Rydberg blockade on a trivalent cage of 2 triangles and 6 pentagons, at detuning Δ = 1.5

Among 12 atoms, the blockaded pairs are the path 1–2–…–12, 1–3, 1–6, 2–8, 4–9, 5–11, 7–12, 10–12. No such pair may be doubly excited. In units of half the Rabi frequency, H = −Σ σˣᵢ − Δk on the allowed configurations, where k counts excited atoms and Δ = 1.5. Bound the lowest energy E₀.

Bounds, including those on Hψ/ψ, ⟨k⟩ and the cliques' levels, are rounded outwards (lower ones down, upper ones up). Widths come from the printed bounds.

Keeping the blockade only inside the cliques {1,2,3}, {4,5}, {6,7}, {8,9}, {10,11,12} enlarges the space, which can only lower the energy. Each clique is then a superatom whose drive grows as √size, with lowest level −(1.5 + √(2.25 + 4×3))/2 > −2.638 and −(1.5 + √(2.25 + 4×2))/2 > −2.351, so E₀ ≥ −2×2.638 − 3×2.351 = −12.329.

Off-diagonal elements are ≤ 0, so E₀ ≥ min Hψ/ψ for any ψ > 0 (Barta). The N(k) configurations with k excitations leave at most F(k) atoms free to be excited. Take ψ = 0.88ᵏ. Then Hψ/ψ (last column) is lowest for an excited set that leaves the most free:
k | N | such a set | its free atoms | F | −k/0.88 − 1.5k − 0.88F ≥
0 | 1 | {} | {1…12} | 12 | −10.56
1 | 12 | {1} | {4,5,7…12} | 8 | −9.68
2 | 48 | {1,4} | {7,8,10,11,12} | 5 | −9.68
3 | 74 | {1,4,8} | {10,11,12} | 3 | −10.55
4 | 36 | {1,4,7,10} | {} | 0 | −10.55
So this ψ gives E₀ ≥ −10.56. From above, ψ = 0.95ᵏ weights the rows by N×0.9025ᵏ ≈ 1, 10.8, 39.1, 54.4, 23.9. The unrounded weights give ⟨k⟩ ≥ 2.691, so E₀ ≤ −(1.5 + 2/0.95)⟨k⟩ ≤ −9.70.

Now let ψ be any function of k. Barta gives E₀ ≥ −10.25 if every ratio r(k) = ψ(k+1)/ψ(k) has F(k)r(k) ≤ 10.25 − 1.5k − k/r(k−1). Rounding each down:
  r(0) = 10.25/12 → 0.854
  r(1) = (10.25 − 1.5 − 1/0.854)/8 → 0.947
  r(2) = (10.25 − 3 − 2/0.947)/5 → 1.027
  r(3) = (10.25 − 4.5 − 3/1.027)/3 → 0.942
and finally 10.25 − 6 − 4/0.942 ≈ 0.0037 ≥ 0. This is a tridiagonal eigenproblem with squared off-diagonals (k+1)F(k) = 12, 16, 15, 12. Rayleigh's upper bound replaces F(k) by its mean (k+1)N(k+1)/N(k), giving 12, 2²×48/12 ≈ 16.0, 3²×74/48 ≈ 13.9, 4²×36/74 ≈ 7.78.

Barta's and Rayleigh's bounds, each optimized separately, with parameters counted after symmetry and widths relative to the 3.7683 that driving provably gains below −6:
  ψ(k), from the two tridiagonal eigenvalues (4 parameters): [−10.2469, −9.7219], 14%
  a factor per excited atom (2 parameters): [−10.5499, −9.7204], 22%
  × a function of k (5 parameters): [−10.1472, −9.7364], 11%
  × a factor per free atom (7 parameters): [−9.9156, −9.7652], 4.0%
  × second-neighbour pair factors (9 parameters): [−9.8670, −9.7659], 2.7%
  eigenvector (all 171 configurations): [−9.7684, −9.7683]

Eigenvectors also give E₀ ≥ −9.0982 at Δ = 1.25 and −10.4742 at 1.75. By concavity in Δ, the ground state's ⟨k⟩ lies between 4(9.7683 − 9.0982) = 2.6804 and 4(10.4742 − 9.7683) = 2.8236.